Classical Heisenberg spins on the bcc lattice, with J₁, J₃, J₄, J₅ and J₆

The infinite bcc lattice consists of the integer points (x, y, z) with all three coordinates even or all odd, with metric R² = x² + y² + z². Each site has a classical unit vector S in three dimensions, and H = Σ J Sᵢ·Sⱼ, counting each pair once, with couplings labelled by symmetry class.

class | R² | example | pairs per site
1 | 3 | (0,0,0) to (1,1,1) | 4
3 | 8 | (0,0,0) to (2,2,0) | 6
4 | 11 | (0,0,0) to (3,1,1) | 12
5 | 12 | (0,0,0) to (2,2,2) | 4
6 | 16 | (0,0,0) to (4,0,0) | 3

Bound the ground-state energy per site, E₀, for (J₁, J₃, J₄, J₅, J₆) = (−12, 2, 1, 3, 2), (3, 2, −3, 1, 3), (−10, 1, 2, 2, −1) and (6, −2, −1, 2, 1).

Decimal bounds are rounded outwards (lower ones down, upper ones up). The field that saturates the spins is rounded up, and gaps come from the printed bounds.

The Luttinger–Tisza method relaxes |S| = 1 on every site to ⟨|S|²⟩ = 1 on average. The energy is then a quadratic form in Fourier modes, so E₀ ≥ min λ(k), where λ is Λ = ½ Σ J e^(ik·r), summed over the separations r. Here k·r = ux + vy + wz.
Λ = 4J₁ cos u cos v cos w + 2J₃(cos 2u cos 2v + cos 2u cos 2w + cos 2v cos 2w) + 4J₄(cos 3u cos v cos w + cos u cos 3v cos w + cos u cos v cos 3w) + 4J₅ cos 2u cos 2v cos 2w + J₆(cos 4u + cos 4v + cos 4w)

Symmetric points of the zone give:
k₁ = (0°, 0°, 0°): 4J₁ + 6J₃ + 12J₄ + 4J₅ + 3J₆
k₂ = (180°, 0°, 0°): 6J₃ + 4J₅ + 3J₆ − 4J₁ − 12J₄
k₃ = (90°, 90°, 0°): 4J₅ + 3J₆ − 2J₃
k₄ = (90°, 90°, 90°): 6J₃ − 4J₅ + 3J₆

For (−12, 2, 1, 3, 2), in terms of each class's mean C = ⟨Sᵢ·Sⱼ⟩, the energy per site is E = −48C₁ + 12C₃ + 12C₄ + 12C₅ + 6C₆ ≥ −90. A squared sum of the spins a, b, c, … of a cluster is never negative, and averaging it over the cluster's symmetry images constrains these means. Brackets give the classes of its pairs. Elaborate squares can do better than simple ones, but are listed only where they match the best bound from λ.
On the centred tetrahedron a (0,0,0), b (2,2,0), c (1,1,1), d (2,0,2), e (0,2,2) [ac, bc, cd, ce in class 1; ab, ad, ae, bd, be, de in 3], ⟨|a + b − 2c + d + e|²⟩ = 8 − 16C₁ + 12C₃, so L₁ = 2 − 4C₁ + 3C₃ ≥ 0.
On the 4-site cluster a (−2,0,0), b (2,0,0), c (1,1,1), d (0,2,2) [bc, cd in 1; ac in 4; ad, bd in 5; ab in 6], ⟨|a + b − c + d|²⟩ = 4 − 4C₁ − 2C₄ + 4C₅ + 2C₆, so L₂ = 2 − 2C₁ − C₄ + 2C₅ + C₆ ≥ 0.
On a (0,0,0), b (0,2,0), c (1,1,1), d (3,1,1), e (0,0,2) [ac, bc, ce in 1; ab, ae, cd in a further class 2, with R² = 4; be in 3; ad, bd, de in 4], ⟨|a + b − 2c + d + e|²⟩ = 8 − 12C₁ + 2C₃ + 6C₄, so L₃ = 4 − 6C₁ + C₃ + 3C₄ ≥ 0.
On the tetrahedron a (−2,0,0), b (2,0,0), c (0,−2,2), d (0,2,2) [ac, ad, bc, bd in 5; ab, cd in 6], ⟨|a + b + c + d|²⟩ = 4 + 8C₅ + 4C₆, so L₄ = 1 + 2C₅ + C₆ ≥ 0. So E + 141/4 = (9/4)L₁ + (15/4)L₂ + (21/4)L₃ + (9/4)L₄ ≥ 0.
In floating point, λ = −6, 66, 14, 6 at the symmetric points. A numerical search suggests the line k = (q, q, q). Along it, with t = cos q, λ = 96t⁶ + 48t⁵ − 48t⁴ − 84t³ − 24t² + 6, which is least at t = 0.8123. The least found is −31.2025, at k = (35.7°, 35.7°, 35.7°). A grid of N steps along each reciprocal period misses at most B(2π/N)²/8, where B sums bounds on Λ's second derivatives in those phases. With B = 306, the grids N = 8, 64, 8192 (refined only where needed, in interval arithmetic) have the least λ = −29.3848, −31.1787, −31.20247, and so prove E₀ ≥ −53.0, −31.55, −31.2025, in 0.4 s.
Coplanar spins at azimuth k·r on the site at r, with k = (35.7°, 35.7°, 35.7°), all at polar angle 90° (as whenever none is given), have C = (0.535553, 0.101735, −0.193914, 0.032449, −0.796530) and E ≤ −31.2024. So −31.2025 ≤ E₀ ≤ −31.2024. Relative to the size of the upper bound, the gaps were 188% (bonds), 13% (squares) and 0.00032% (Luttinger–Tisza, all from the grid and rounding). The lower bound used only ⟨|S|²⟩ = 1, so it holds for every mode. The uniform mode has eigenvalue −6, so at magnetization M, E ≥ −31.2025 + 25.2025M², and a field h ≥ 50.41, which adds −hM, saturates the spins.

For (3, 2, −3, 1, 3), E = 12C₁ + 12C₃ − 36C₄ + 4C₅ + 9C₆ ≥ −73.
On a (1,−1,−1), b (2,0,0), c (0,2,0), d (3,1,1), e (0,0,2) [ab, bd in 1; bc, be, ce in 3; ac, ae, cd, de in 4; ad in 5], L₅ = ⟨|a + b − c + d − e|²⟩ = 5 + 4C₁ − 2C₃ − 8C₄ + 2C₅ ≥ 0.
On the regular octahedron a (0,0,−2), b (0,−2,0), c (−2,0,0), d (2,0,0), e (0,2,0), f (0,0,2) [ab, ac, ad, ae, bc, bd, bf, ce, cf, de, df, ef in 3; af, be, cd in 6], ⟨|a + b + c + d + e + f|²⟩ = 6 + 24C₃ + 6C₆, so L₆ = 1 + 4C₃ + C₆ ≥ 0.
On the sites of L₄, ⟨|a + b − c − d|²⟩ = 4 − 8C₅ + 4C₆, so L₇ = 1 − 2C₅ + C₆ ≥ 0.
On a (−1,−1,−1), b (2,0,0), c (0,2,0), d (1,1,1), e (0,0,2) [bd, cd, de in 1; bc, be, ce in 3; ab, ac, ae in 4; ad in 5], L₈ = ⟨|b + c + d + e − a|²⟩ = 5 + 6C₁ + 6C₃ − 6C₄ − 2C₅ ≥ 0.
On a (1,1,−1), b (−2,0,0), c (2,0,0), d (1,−1,1), e (0,2,2) [ac, cd in 1; ad in 3; ab, ae, bd, de in 4; be, ce in 5; bc in 6], ⟨|2b + c + e − a − d|²⟩ = 8 − 4C₁ + 2C₃ − 12C₄ + 6C₅ + 4C₆, so L₉ = 4 − 2C₁ + C₃ − 6C₄ + 3C₅ + 2C₆ ≥ 0. So E + 1387/47 = (138/47)L₅ + (153/47)L₆ + (126/47)L₇ + (26/47)L₈ + (72/47)L₉ ≥ 0.
Here λ = 1, 49, 9, 17 at the symmetric points. A numerical search suggests the line k = (180° − q, q, q). Along it, with t = cos q, λ = 32t⁶ + 144t⁵ + 72t⁴ − 120t³ − 96t² + 17, which is least at t = 0.7071. The least found is −25.9706, at k = (135°, 45°, 45°). With B = 360, the grids N = 8, 64, 8192 each have the least λ = −25.97056, and so prove E₀ ≥ −53.8, −26.41, −25.9706, in 0.2 s.
Coplanar spins with k = (135°, 45°, 45°) have C = (−0.353553, 0, 0.353553, 0, −1) and E ≤ −25.9705. So −25.9706 ≤ E₀ ≤ −25.9705. The gaps were 181% (bonds), 14% (squares) and 0.00039% (Luttinger–Tisza, all from the grid and rounding).

For (−10, 1, 2, 2, −1), E = −40C₁ + 6C₃ + 24C₄ + 8C₅ − 3C₆ ≥ −81.
On a (−1,1,−1), b (0,0,0), c (2,2,0), d (1,−1,1) [ab, bd in 1; bc in 3; ac, cd in 4; ad in 5], ⟨|a − b + c + d|²⟩ = 4 − 4C₁ − 2C₃ + 4C₄ + 2C₅, so L₁₀ = 2 − 2C₁ − C₃ + 2C₄ + C₅ ≥ 0.
On the sites of L₅, L₁₁ = ⟨|a − b + c + d + e|²⟩ = 5 − 4C₁ − 2C₃ + 8C₄ + 2C₅ ≥ 0.
On (0,0,0), (1,1,1), (2,2,2) [ab, bc in 1; ac in 5], L₁₂ = ⟨|a − b + c|²⟩ = 3 − 4C₁ + 2C₅ ≥ 0.
On a (1,−1,−1), b (−2,0,0), c (0,0,0), d (2,0,0), e (1,1,1) [ac, ad, ce, de in 1; bc, cd in 2; ae in 3; ab, be in 4; bd in 6], L₁₃ = ⟨|a + b − c − d + e|²⟩ = 5 − 8C₁ + 2C₃ + 4C₄ − 2C₆ ≥ 0. So E + 30 = 3L₁ + 3L₁₀ + (3/2)L₁₁ + L₁₂ + (3/2)L₁₃ ≥ 0.
Here λ = −5, 27, 3, −5 at the symmetric points. A numerical search suggests the line k = (q, 0, 0). Along it, with t = cos q, λ = −8t⁴ + 32t³ + 32t² − 48t − 13, which is least at t = 0.4703. The least found is −25.5592, at k = (61.9°, 0°, 0°). With B = 288, the grids N = 8, 64, 8192 have the least λ = −23, −25.5592, −25.5592, and so prove E₀ ≥ −45.3, −25.91, −25.5593, in 0.4 s.
Coplanar spins with k = (61.9°, 0°, 0°) have C = (0.47101, −0.03753, −0.01768, −0.55630, 0.53964) and E ≤ −25.5592. So −25.5593 ≤ E₀ ≤ −25.5592. The gaps were 217% (bonds), 17% (squares) and 0.00039% (Luttinger–Tisza, all from the grid and rounding).

For (6, −2, −1, 2, 1), E = 24C₁ − 12C₃ − 12C₄ + 8C₅ + 3C₆ ≥ −59.
On the sites of L₃, ⟨|a + b + 2c − d + e|²⟩ = 8 + 12C₁ + 2C₃ − 6C₄, so L₁₄ = 4 + 6C₁ + C₃ − 3C₄ ≥ 0.
On a (0,0,0), b (2,2,0), c (−1,1,1), d (3,1,1), e (2,0,2), f (0,2,2) [ac, bd, cf, de in 1; ab, ae, af, be, bf, ef in 3; ad, bc, ce, df in 4; cd in 6], ⟨|b + d + e − a − c − f|²⟩ = 6 + 8C₁ − 4C₃ − 8C₄ − 2C₆, so L₁₅ = 3 + 4C₁ − 2C₃ − 4C₄ − C₆ ≥ 0.
On the sites of L₂, ⟨|a + b + c + d|²⟩ = 4 + 4C₁ + 2C₄ + 4C₅ + 2C₆, so L₁₆ = 2 + 2C₁ + C₄ + 2C₅ + C₆ ≥ 0.
On the square a (0,−2,0), b (−2,0,0), c (2,0,0), d (0,2,0) [ab, ac, bd, cd in 3; ad, bc in 6], ⟨|a − b − c + d|²⟩ = 4 − 8C₃ + 4C₆, so L₁₇ = 1 − 2C₃ + C₆ ≥ 0. So E + 113/5 = (2/5)L₄ + (2/5)L₁₄ + (18/5)L₁₅ + (18/5)L₁₆ + (13/5)L₁₇ ≥ 0.
Here λ = 11, −13, 15, −17 at the symmetric points. A numerical search suggests the line k = (180° − q, q, q). Along it, with t = cos q, λ = 64t⁶ + 48t⁵ − 120t⁴ − 60t³ + 72t² − 17, which is least at t = 0.8660. The least found is −19.0885, at k = (150°, 30°, 30°). With B = 222, the grids N = 8, 64, 8192 have the least λ = −17.8995, −19.0706, −19.08846, and so prove E₀ ≥ −35.1, −19.34, −19.0885, in 0.5 s.
Coplanar spins with k = (150°, 30°, 30°) have C = (−0.64952, 1/4, 0, 1/8, −1/2) and E ≤ −19.0884. So −19.0885 ≤ E₀ ≤ −19.0884. The gaps were 209% (bonds), 18% (squares) and 0.00052% (Luttinger–Tisza, all from the grid and rounding).